A moment bootstrap for the spinless t–V model on the NbO net at n = 1/2

Spinless fermions move on an infinite three-dimensional lattice with sites A, B and C in each cell. Each cell's bonds, with the far end's cell offset in brackets, are B–A(1,0,0), C–A(1,0,0), A–B(0,1,0), C–B(0,1,0), A–C(0,0,1), B–C(0,0,1). Each site has four bonds.

  H = Σ_bonds [−t T_ij + V q_i q_j],

with T_ij = c†_i c_j + h.c. and q_i = n_i − ½. Here t = 1 and V = 4. There are n = 1/2 fermions per site, or 3/2 per cell, and e is the ground-state energy per site. Which families of operators raise the lower bound on e most?

Bounds on e are rounded outwards (lower ones down, upper ones up), and a tiny safety margin can shift even round values. Gaps and percentages come from the rounded bounds.

For any operators O_a, the matrix ⟨O_a† O_b⟩ is positive semidefinite. The expectation values (moments) of a ground state averaged over the symmetries of H, particle–hole included, obey this. So the least energy of all symmetric moments that do, and that have the given density, is a lower bound, which a sum of squares certifies. Sites are named by position, so B100 is site B of cell (1,0,0). The equation of motion
  [c(A100), H] = −[c(B000) + c(C000) + c(C101) + c(B110)] + 4 [q(B000) + q(C000) + q(C101) + q(B110)] c(A100)
suggests which O to try.

Positive density matrices on single bonds, kept throughout, give e ≥ −4.0001. At that optimum the amplitudes g = ⟨c†_i c_j⟩ around a site have Σg² = 4 × 0.500² ≈ 1.000, above Pauli's limit ⟨n⟩(1 − ⟨n⟩) = 0.500 × 0.500 ≈ 0.250. Operators are taken from windows: those of radius 0 to 3, counted in bonds, around the sites A000 B000 C001 hold 3, 11, 33 and 76 sites. Taking as O every c_i and c†_i in the largest window gives −2.8945. With windows of radius 0, 1, 2 and 3 this bound is −3.4143, −2.9653, −2.9162 and −2.8945.

Upper bounds come from trial states. Uncorrelated sites, filled at random, have energy 0. A Hartree–Fock state in a doubled cell (densities that differ by up to 0.95 on equivalent sites) gives e ≤ −2.1616. Separate rods holding 13/18 of the bonds, in matrix-product states of bond dimension 50, give e ≤ −1.4747. A gap is the distance from a lower bound to −2.1616, relative to the energy 2.1616 gained over the uncorrelated sites.

Each round now tries every remaining family and keeps the best. One-site operators fill the window of radius 3, and the others that of radius 2, which has 38 bonds. Here a pair i, j is a bond; l is two bonds from i. Adjoints are included. The 6-site ρ is the density matrix of the sites A000 B000 C000 C001 B010 A100. A ground state also has ⟨[H, O]⟩ = 0, which is tried for number-conserving O of low degree whose equation needs no new moments. Trials above a size limit were skipped. Each entry is the rise of the rounded lower bound, in percent of the distance 0.7329 from −2.8945 to the upper bound, and 0 stands for anything under 0.05.
family | new moments at first | round 1 | round 2
{n_i, c†_i c_j} | 113 | 78.1 | 2.7
c_i c_j | 35 | 0 | 0
q_i c_j | 108 | 94.6 | kept
q_i q_j | 35 | 0 | 0
c_i c_l | 157 | 0 | 0
q_i c_l | 385 | 0 | not tried
6-site ρ | 39 | 47.2 | 0
⟨[H, O]⟩ = 0 | 0 | no equations | 0
Most of what {n_i, c†_i c_j} offered in round 1 is also supplied by q_i c_j. Most of what 6-site ρ offered in round 1 is also supplied by q_i c_j.

In the ladder each row adds to those above it. The last columns are some uncertified means at one optimum. Sums and limits use their unrounded values.
added | moments | largest matrix | seconds for this solve alone | lower bound | gap | T_ij | q_i q_j | Σg² | Pauli's limit
bonds only | 2 | 2 | <0.1 | −4.0001 | 85% | 1.000 | −0.250 | 1.000 | 0.250
c_i | 21 | 76 | <0.1 | −2.8945 | 34% | 0.447 | −0.250 | 0.200 | 0.250
q_i c_j | 129 | 152 | 0.4 | −2.2014 | 1.8% | 0.195 | −0.226 | 0.038 | 0.250
{n_i, c†_i c_j} | 238 | 153 | 0.7 | −2.1818 | 0.93% | 0.178 | −0.228 | 0.032 | 0.250
all the others at once | 1085 | 330 | 9 | −2.1796 | 0.83% | 0.182 | −0.227 | 0.033 | 0.250

From the bound −2.1818 after round 2, leaving out q_i c_j costs 0.1406; c_i costs 0.1406; {n_i, c†_i c_j} costs 0.0196.

The gap 0.0180 of the best bound splits among the terms of H by the difference of their uncertified means:
term | coefficient per site | mean in the bound | in the best trial state | part of the gap
T_ij | −2 | 0.18183 | 0.15789 | 0.0479
q_i q_j | 8 | −0.22699 | −0.23073 | −0.0299

Result: −2.1796 ≤ e ≤ −2.1616, a gap of 0.83%.